Checking a proposed bound for an Ising model with transverse fields on some sites on a graph of six sites and seven bonds

Each site has a spin ½ with Pauli matrices X, Y, Z, and a string is a product of these. A bound on the lowest eigenvalue E₀ is claimed by adding the numbered lines. Is the proof sound, and is the claim true?
  (a) H = 3Z₁Z₂ + 3Z₁Z₃ + 3Z₂Z₄ + Z₂Z₅ + 3Z₃Z₄ + Z₃Z₅ + Z₅Z₆ − X₂ − 3X₃ − 4X₅
    (1) −X₂ + 3Z₁Z₂ ≥ −√10, as these anticommute
    (2) −3X₃ + 3Z₁Z₃ ≥ −3√2, as these anticommute
    (3) 3Z₂Z₄ ≥ −3
    (4) 3Z₃Z₄ ≥ −3
    (5) Z₂Z₅ ≥ −1
    (6) Z₃Z₅ ≥ −1
    (7) Z₅Z₆ ≥ −1
    Claim: E₀ ≥ −9 − 3√2 − √10
  (b) H = Z₁Z₂ + Z₁Z₃ + Z₂Z₄ + 2Z₂Z₅ + Z₃Z₄ + 2Z₃Z₅ + 2Z₅Z₆ − X₁ − 2X₃
    (1) −X₁ + Z₁Z₂ ≥ −√2, as these anticommute
    (2) −2X₃ + 2Z₃Z₅ ≥ −2√2, as these anticommute
    (3) Z₁Z₃ ≥ −1
    (4) Z₂Z₄ ≥ −1
    (5) 2Z₂Z₅ ≥ −2
    (6) 2Z₅Z₆ ≥ −2
    Claim: E₀ ≥ −6 − 3√2
  (c) H = 2Z₁Z₂ + 2Z₁Z₃ + 2Z₂Z₄ + 4Z₂Z₅ + 2Z₃Z₄ + 4Z₃Z₅ + 2Z₅Z₆ − 3X₃ − 3X₄ − X₆
    (1) 2Z₁Z₂ ≥ −2
    (2) −3X₃ + 4Z₃Z₅ ≥ −5, as these anticommute
    (3) 2Z₁Z₃ ≥ −2
    (4) 2Z₂Z₄ ≥ −2
    (5) 2Z₃Z₄ ≥ −2
    (6) 4Z₂Z₅ ≥ −4
    (7) −X₆ + 2Z₅Z₆ ≥ −√5, as these anticommute
    Claim: E₀ ≥ −17 − √5

Proved bounds are rounded outwards (lower ones down, upper ones up). Percentages come from the rounded numbers as printed.

(a) Line by line:
(1) (−X₂ + 3Z₁Z₂)² = 10, so the minimum is −√10.
(2) (−3X₃ + 3Z₁Z₃)² = 18, so the minimum is −3√2.
(3) (3Z₂Z₄)² = 9, so the minimum is −3.
(4) (3Z₃Z₄)² = 9, so the minimum is −3.
(5) (Z₂Z₅)² = 1, so the minimum is −1.
(6) (Z₃Z₅)² = 1, so the minimum is −1.
(7) (Z₅Z₆)² = 1, so the minimum is −1.
The left sides add up to H − (−4X₅), not to H. With the missing term bounded by its size, the argument proves only E₀ ≥ −√10 − 3√2 − 3 − 3 − 1 − 1 − 1 − 4 = −13 − 3√2 − √10 ≥ −20.4050, against the claimed −9 − 3√2 − √10 ≈ −16.4049.

For an upper bound, take these blocks side by side (unnormalized, with Z = 1 on ↑):
  |↑↓⟩ on sites 1 and 2, with ⟨Z₁⟩ = 1, ⟨X₂⟩ = 0, ⟨Z₂⟩ = ⟨Z₁Z₂⟩ = −1
  |↑↑⟩ + 5|↓↑⟩ on sites 3 and 4, with ⟨X₃⟩ = 5/13, ⟨Z₃⟩ = ⟨Z₃Z₄⟩ = −12/13, ⟨Z₄⟩ = 1
  2|↑↓⟩ + |↓↓⟩ on sites 5 and 6, with ⟨X₅⟩ = 4/5, ⟨Z₅⟩ = 3/5, ⟨Z₅Z₆⟩ = −3/5
A term's mean is the product of its parts' means in the blocks. This gives ⟨H⟩ = 3·(−1) + 3·(−12/13) + 3·(−1) + (−1)·(3/5) + 3·(−12/13) + (−12/13)·(3/5) − 3/5 − 3·(5/13) − 4·(4/5) = −1147/65 ≤ −17.6461. That is below the claimed bound, so the claim is false.

Hence −20.4050 ≤ E₀ ≤ −17.6461, a gap of 16% of the trial energy's depth below the spectrum's mean (at 0). Numerically (uncertified) E₀ ≈ −17.7316, so the lower bound has 97% of the slack.

(b) Line by line:
(1) (−X₁ + Z₁Z₂)² = 2, so the minimum is −√2.
(2) (−2X₃ + 2Z₃Z₅)² = 8, so the minimum is −2√2.
(3) (Z₁Z₃)² = 1, so the minimum is −1.
(4) (Z₂Z₄)² = 1, so the minimum is −1.
(5) (2Z₂Z₅)² = 4, so the minimum is −2.
(6) (2Z₅Z₆)² = 4, so the minimum is −2.
The left sides add up to H − (Z₃Z₄), not to H. With the missing term bounded by its size, the argument proves only E₀ ≥ −√2 − 2√2 − 1 − 1 − 2 − 2 − 1 = −7 − 3√2 ≥ −11.2427, against the claimed −6 − 3√2 ≈ −10.2426.

For an upper bound, take these blocks side by side:
  |↑↑↓⟩ + 4|↓↑↓⟩ on sites 1, 2 and 4, with ⟨X₁⟩ = 8/17, ⟨Z₁⟩ = ⟨Z₁Z₂⟩ = −15/17, ⟨Z₂⟩ = 1, ⟨Z₄⟩ = ⟨Z₂Z₄⟩ = −1
  4|↑↓↑⟩ + |↓↓↑⟩ on sites 3, 5 and 6, with ⟨X₃⟩ = 8/17, ⟨Z₃⟩ = 15/17, ⟨Z₅⟩ = ⟨Z₅Z₆⟩ = −1, ⟨Z₃Z₅⟩ = −15/17
This gives ⟨H⟩ = −15/17 + (−15/17)·(15/17) − 1 + 2·(−1) + (15/17)·(−1) + 2·(−15/17) + 2·(−1) − 8/17 − 2·(8/17) = −3098/289 ≤ −10.7197. That is below the claimed bound, so the claim is false.

Hence −11.2427 ≤ E₀ ≤ −10.7197, a gap of 4.9% of the trial energy's depth below the spectrum's mean (at 0). Numerically E₀ ≈ −10.7249, so the lower bound has over 99% of the slack.

(c) Line by line:
(1) (2Z₁Z₂)² = 4, so the minimum is −2.
(2) (−3X₃ + 4Z₃Z₅)² = 25, so the minimum is −5.
(3) (2Z₁Z₃)² = 4, so the minimum is −2.
(4) (2Z₂Z₄)² = 4, so the minimum is −2.
(5) (2Z₃Z₄)² = 4, so the minimum is −2.
(6) (4Z₂Z₅)² = 16, so the minimum is −4.
(7) (−X₆ + 2Z₅Z₆)² = 5, so the minimum is −√5.
The left sides add up to H − (−3X₄), not to H. With the missing term bounded by its size, the argument proves only E₀ ≥ −2 − 5 − 2 − 2 − 2 − 4 − √5 − 3 = −20 − √5 ≥ −22.2361, against the claimed −17 − √5 ≈ −19.2361.

For an upper bound, take these blocks side by side:
  5|↓↑⟩ + |↓↓⟩ on sites 1 and 3, with ⟨Z₁⟩ = −1, ⟨X₃⟩ = 5/13, ⟨Z₃⟩ = 12/13, ⟨Z₁Z₃⟩ = −12/13
  |↑↓⟩ on sites 2 and 5, with ⟨Z₂⟩ = 1, ⟨Z₅⟩ = ⟨Z₂Z₅⟩ = −1
  |↑⟩ + 3|↓⟩ on site 4, with ⟨X₄⟩ = 3/5, ⟨Z₄⟩ = −4/5
  4|↑⟩ + |↓⟩ on site 6, with ⟨X₆⟩ = 8/17, ⟨Z₆⟩ = 15/17
This gives ⟨H⟩ = 2·(−1) + 2·(−12/13) + 2·(−4/5) + 4·(−1) + 2·(12/13)·(−4/5) + 4·(12/13)·(−1) + 2·(−1)·(15/17) − 3·(5/13) − 3·(3/5) − 8/17 ≤ −19.8045. That is below the claimed bound, so the claim is false.

Hence −22.2361 ≤ E₀ ≤ −19.8045, a gap of 12% of the trial energy's depth below the spectrum's mean (at 0). Numerically E₀ ≈ −19.8178, so the lower bound has over 99% of the slack.